A Landau-level droplet of nine spin-polarized fermions at L = 49 with inverse-square repulsion: bounds from smaller clusters

Nine spin-polarized fermions in the plane are restricted to one Landau level, with orbitals of angular momentum 0, 1, 2, … and total angular momentum L = 49, which leaves 94 states. A pair of relative angular momentum m (odd) has the energy V_m = 1/m, which is 1/r² in the lowest level, scaled. Bound the least interaction energy E.

Bounds are rounded outwards (lower ones down, upper ones up), the certificate's constant down, and the first term of each S(x) up. Gaps come from the printed numbers.

The energy is Σ V_m n_m, where n_m ≥ 0 is the mean number of pairs with that m, so conditions on the n_m bound it from below. The m of the 36 pairs sum to 9/2 times the part of L that isn't in the centre of mass, so Σ m n_m ≤ 9·49/2 = 220.5, a mean m ≤ 49/8. The optimum, on the convex hull of V_m, is n₅ = 15.75 and n₇ = 20.25, with V₅ = 0.2 and V₇ = 1/7, so E ≥ 15.75·0.2 + 20.25·(1/7) → 6.04.

The guiding-centre structure factor at wave number √x is a mean square. Averaged over directions, that says S(x) = 4.5 exp(x/2) + Σ n_m L_m(x) ≥ 0, with Laguerre's L_m. With the first term rounded up, that optimum has S(0.6) ≈ 6.08 + 15.75·(−0.534) + 20.25·(−0.504) ≈ −12.5. Imposing it at 19 points up to x = 5 gives 10.79, at n₁ ≈ 3.66, n₃ ≈ 16.94, n₉ ≈ 9.93, n₁₃ ≈ 2.72 and n₁₅ ≈ 2.75 (rounded afterwards). The rounded certificate is V_m ≥ 0.8521 − 0.0599 m + 0.802 L_m(0.6) + 0.123 L_m(1.5) + 0.0516 L_m(2) for m = 1, 3, …, 49, so E ≥ 36·0.8521 − 0.0599·220.5 − 0.802·6.08 − 0.123·9.53 − 0.0516·12.24 ≥ 10.78. The unrounded certificate, which isn't printed, proves the stronger 10.79.

Clusters give another bound. Let e_k(M) be the least energy of k particles with angular momentum M. Any k of the nine have the same energy per pair as the whole, and a mean internal M ≤ 49(k − 1)/8, so the lower convex hull of e_k over all M ≤ 49 bounds that energy. Only M near the mean are listed, but the hull also takes in the others, bounded by diagonalization or by the hull for k − 1.
k = 3, mean M ≤ 49/4: for M = 8 to 17, e₃ ≥ 1.3, 0.7543, 0.7543, 0.7236, 0.55, 0.55, 0.5452, 0.4305, 0.4305, 0.4269. The hull rests on M = 12 and 15, so E ≥ (36/3)·[(11/12)·0.55 + (1/12)·0.4305] ≥ 6.48.
k = 4, mean M ≤ 147/8: for M = 14 to 23, e₄ ≥ 1.817, 1.817, 1.7725, 1.7541, 1.2795, 1.2795, 1.2419, 1.1829, 1.026, 1.026. The hull rests on M = 18 and 22, so E ≥ (36/6)·[(29/32)·1.2795 + (3/32)·1.026] ≥ 7.53.
k = 5, mean M ≤ 49/2: for M = 20 to 29, e₅ ≥ 3.3085, 3.3085, 2.9873, 2.9873, 2.9278, 2.4497, 2.4497, 2.3918, 2.3442, 2.2767. The hull rests on M = 20 and 25, so E ≥ (36/10)·[(1/10)·3.3085 + (9/10)·2.4497] ≥ 9.12.

From above, the best single configuration, in the orbitals 0, 1, 3, 5, 6, 7, 8, 9, 10, has n₁, n₃, …, n₁₅ ≈ 8.34, 7.44, 5.59, 4.09, 2.85, 2.72, 2.07, 1.65 and, from all its unrounded n_m, E ≤ 13.43. Diagonalization gives 7.50, 7.63, 6.08, 4.42, 2.95, 2.39, 2.01, 1.53 and E ≤ 12.78.
bound | largest matrix | E ≥ | gap/12.78 | time
pairs | 1 | 6.04 | 53% | –
pairs and S(x) | 1 | 10.79 | 16% | 20 ms
k = 3 | 24 | 6.48 | 49% | 10 ms
k = 4 | 120 | 7.53 | 41% | 20 ms
k = 5 | 480 | 9.12 | 29% | 0.2 s

For L = 46 to 51, the best of these methods, rerun at each L (reaching k = 8, 8, 8, 5, 5 and 5, with clusters capped at 1,600 states), put E in [12.91, 13.74], [12.60, 13.43], [12.29, 13.00], [10.79, 12.78], [10.52, 12.40], [10.26, 12.26].